Is there a gap in a four-state chain with the moves 03 ↔ 12 ↔ 21 and 13 ↔ 31?

Each site of an infinite chain has the states |0⟩, |1⟩, |2⟩, |3⟩, and H = Σhᵢ, where hᵢ acts on 2 consecutive sites as P₁ + P₂ + P₃, with orthogonal projectors on
P₁: |03⟩ − 2|12⟩ + |21⟩
P₂: 2|13⟩ − |31⟩
P₃: the span of |22⟩, |33⟩
Bound Δ, the infimum of the positive spectrum over all finite defects and domain walls between zero-energy states.

All bounds are rounded outwards (lower ones down, upper ones up). The percentage width comes from the printed bounds, as does the percentage after “at least”, which is rounded down.

The moves conserve the counts N(1) − N(2) and N(1) + N(3). Up to period 3, the repeating patterns on which no term acts are 0, 1, 01, 02, 23, 001, 002, 011 and 023.

Upper bounds. H maps a finite defect in such patterns only to other shapes and positions of it, and any positive level among these is at least Δ (z is the Bloch phase per step, tried at ±1). A search of hundreds of defects for low levels gave these examples:
- …111 3 111… only hops, in steps of 1. On it 5H = 5 − 2z − 2z⁻¹. At z = 1 this is 1/5.
- …000 32 000…, …000 122 000…, …000 212 000…, …000 203 000… and …000 221 000… form a closed class, which stays in place. On it 6H = [[1,−2,1,0,0], [−2,10,−2,0,0], [1,−2,5,−2,−2], [0,0,−2,1,1], [0,0,−2,1,7]]. Here there is 1 zero mode, and the next level is at most 0.1019, a root of 18x⁴ − 72x³ + 91x² − 38x + 3.
- …000 13222 000… belongs to a closed class of 45 shapes, which stays in place. Here the lowest level is at most 0.06397.
- …111 222 000… reaches more than 1000 shapes. Keeping 3, 10, 40, 200, 1000 of them, always adding the narrowest neighbour (widths up to 4, 5, 6, 7, 10), and minimizing ⟨H²⟩/⟨H⟩, which ignores zero modes, gives Δ ≤ 1.10, 0.236, 0.0634, 0.0555, 0.0528.

On 3 sites, h₁+h₂ splits the strings on which it acts into connected classes. Those with the lowest nonzero levels are:
003 012 021 (and 1 more with this spectrum): [[1,−2,1], [−2,4,−2], [1,−2,1]]/6, eigenvalues 0 (×2), 1
013 031 103 112 121 211: [[24,−12,0,0,0,0], [−12,11,0,0,−10,5], [0,0,5,−10,5,0], [0,0,−10,20,−10,0], [0,−10,5,−10,25,−10], [0,5,0,0,−10,5]]/30, characteristic polynomial x³(x − 1)(90x² − 180x + 77), eigenvalues 0 (×3), (30 − √130)/30, 1, (30 + √130)/30
022 (and 6 more with this spectrum): 1
032 122 203 212 221: [[1,−2,0,1,0], [−2,10,0,−2,0], [0,0,1,−2,1], [1,−2,−2,5,−2], [0,0,1,−2,7]]/6, characteristic polynomial x(18x⁴ − 72x³ + 91x² − 38x + 3), eigenvalues 0, 0.102, 0.629, 1.37, 1.90
033 123 213 231: [[35,−10,5,0], [−10,20,−10,0], [5,−10,29,−12], [0,0,−12,6]]/30, characteristic polynomial x(x − 1)(10x² − 20x + 7), eigenvalues 0, (10 − √30)/10, 1, (10 + √30)/10
113 131 311: [[4,−2,0], [−2,5,−2], [0,−2,1]]/5, eigenvalues 0, 3/5, 7/5
132 303 312 321: [[24,0,−12,0], [0,5,−10,5], [−12,−10,26,−10], [0,5,−10,5]]/30, characteristic polynomial x²(15x² − 30x + 13), eigenvalues 0 (×2), (15 − √30)/15, (15 + √30)/15
133 313 331: [[9,−2,0], [−2,5,−2], [0,−2,6]]/5, eigenvalues 3/5, 7/5, 2

Lower bounds. Let εₘ be the least nonzero level of m consecutive terms with open ends. Terms more than 1 apart commute, so their products are ≥ 0, and ‖h‖ ≤ 1. Squaring the block and adding its translates, as Knabe did, then gives Δ ≥ (mεₘ − 1)/(m − 1), which no length below makes positive. More flexibly, a semidefinite program makes Σᵢⱼhᵢhⱼ/(m − |i − j|) − γΣhᵢ/m + Y⊗1 − 1⊗Y ≥ 0 on the block, where Y acts on the excited states of m − 1 terms, within each class of strings that they connect. Over all translates Y cancels and only distant products are missing, so H² ≥ γH and Δ ≥ γ.
m | largest matrix | εₘ ≥ | in the class of | unknowns in Y | γ | seconds
2 | 6 | 0.1018 | 032 | 4 | fails (≈ −0.60) | 0.03
3 | 15 | 0.0785 | 0132 | 46 | fails (≈ −0.054) | 0.09
4 | 35 | 0.0669 | 01322 | 424 | 0.0265 | 0.8
5 | 84 | 0.0603 | 011322 | 3605 | 0.0347 | 17

What mattered at m = 4. Each version of that inequality is limited by a worst block state (uncertified), whose products at distance 0, 1, … add up to about the best γ, in units of its energy. With Y = 0 it has 44, 50, 5, 1% of its energy on successive terms, whereas Y forces equal shares.
version | % of its energy in the leading parts of h | products by distance | γ
Y = 0 | P₁: 59, P₃: 40, P₂: 1 | 1.000, −1.246, 0.020, 0.001 | none
no products beyond distance 1 | P₁: 62, P₃: 37, P₂: 1 | 1.000, −1.167 | none
full | P₁: 57, P₃: 42, P₂: 1 | 1.0000, −1.0366, 0.0622, 0.0009 | 0.0265

So 0.0347 ≤ Δ ≤ 0.0528, a width of 34% of the upper bound. The level ε₅ exceeds Δ by at least 14%.